How low can the lattice energy of rigid-ion GaVS₄ be, over all crystal structures?

Ions are modelled as classical hard spheres with central point charges: Ga³⁺ of radius 0.6 Å, V⁵⁺ of radius 0.45 Å and S²⁻ of radius 1.85 Å. Two ions that don't overlap have the energy Z_i Z_j/r, with r in Å, so the unit is e²/(4πε₀ Å), about 14.4 eV. The radii only define a model, which needn't reproduce a real compound. Bound E₀, the infimum of the Ewald energy per formula unit over all periodic arrangements with the composition GaVS₄, at any density and with any cell.

Bounds are rounded outwards (lower ones down, upper ones up). Gaps come from the printed bounds.

Onsager spreads each charge over its ion's surface. By Newton's theorem no pair energy changes, and the total with the self-energies Z²/(2R) is a nonnegative field energy. So E₀ ≥ −(9/0.6 + 25/0.45 + 16/1.85)/2 ≈ −(15 + 55.5556 + 8.6486)/2 ≥ −39.7. Shells of like sign may overlap, since that only lowers their repulsion. So the cations' shells can grow by δ if the anions' shrink by δ. The best δ solves 9/(0.6 + δ)² + 25/(0.45 + δ)² = 16/(1.85 − δ)², and δ = 0.9 gives E₀ ≥ −(9/1.5 + 25/1.35 + 16/0.95)/2 ≈ −(6 + 18.5185 + 16.8421)/2 ≥ −20.69.

The contact distances are Ga–Ga 1.2, Ga–V 1.05, Ga–S 2.45, V–V 0.9, V–S 2.3, S–S 3.7, and the radius ratios are 0.32 and 0.24. Each structure type (or its antitype) below has its free parameters tuned within a range and is shrunk until ions touch. Only the nearest shells are listed.
type | S around Ga | S around V | touching, to 0.5% | volume (Å³) | E, at most
zircon (c/a = 1.03) | 4 at 2.49, 4 at 3.51 | 4 at 2.30, 4 at 4.25 | V–S, S–S | 154 | −15.40
TlAlF₄ (c/a = 1.71) | 8 at 4.14, 8 at 5.18 | 6 at 2.62, 16 at 5.85 | S–S | 245 | −13.53
The first is I4₁/amd (origin choice 1) with a = 8.412 and c/a = 1.034, Ga at (0, 0, 0), V at (0, 0, 1/2), S at (0, 0.22, 0.343).
The zircon type lies 5.29 above the better smearing bound. No shells overlap in it, so all of that is field energy.

More generally, replace each pair energy by a smooth h_ij(r) that is no larger beyond contact. If the matrix of Fourier transforms ĥ_ij(k) is positive semidefinite, the sum of h over all pairs and self-pairs is a sum of squares over k, so E₀ ≥ −[h_GaGa(0) + h_VV(0) + 4h_SS(0)]/2. A semidefinite program takes h_ij as a Gaussian-smoothed pair energy plus a polynomial in r² times a Gaussian, and interval arithmetic verifies it. Its dual is the relaxed optimum, a set of neighbour shells (uncertified, and counted only above 0.02 neighbours) that no crystal need have. Gaps are relative to the best lattice energy found.
method | S touching Ga | S touching V | h_GaGa(0), h_VV(0), h_SS(0) | lower bound | gap | seconds (per Gaussian width)
ionic radii | – | – | 15.000, 55.556, 2.162 | −39.7 | 158% | –
shifted radii | – | – | 6.000, 18.519, 4.211 | −20.69 | 34% | –
degree 3 | 3.37 | 6.55 | 4.230, 12.670, 4.221 | −16.90 | 9.7% | 1.3
degree 7 | 3.54 | 5.89 | 4.336, 12.950, 3.939 | −16.53 | 7.3% | 2.5
degree 15 | 3.5 | 5.83 | 4.318, 12.898, 3.939 | −16.49 | 7.1% | 6.4
Degree 23 gave no better verified bound. So −16.49 ≤ E₀ ≤ −15.40.

nearest shells | relaxed optimum | zircon type
Ga around Ga | 1.36 at 4.74, 6.62 at 5.88 | 4 at 4.74, 8 at 7.37
V around Ga | 3.89 at 4.61, 2.1 at 7.54 | 2 at 4.35, 4 at 4.74
S around Ga | 3.5 at 2.45, 15 at 5.11 | 4 at 2.49, 4 at 3.51
V around V | 5.68 at 4.48, 6.75 at 5.54 | 4 at 4.74, 8 at 7.37
S around V | 5.83 at 2.30, 26.8 at 4.96 | 4 at 2.30, 4 at 4.25
S around S | 12.3 at 3.70, 14.8 at 5.73 | 7 at 3.70, 3 at 3.78–3.83
Without the hard cores between like charges, the bound falls to −18.53, and the optimum has S–S pairs at 2.53.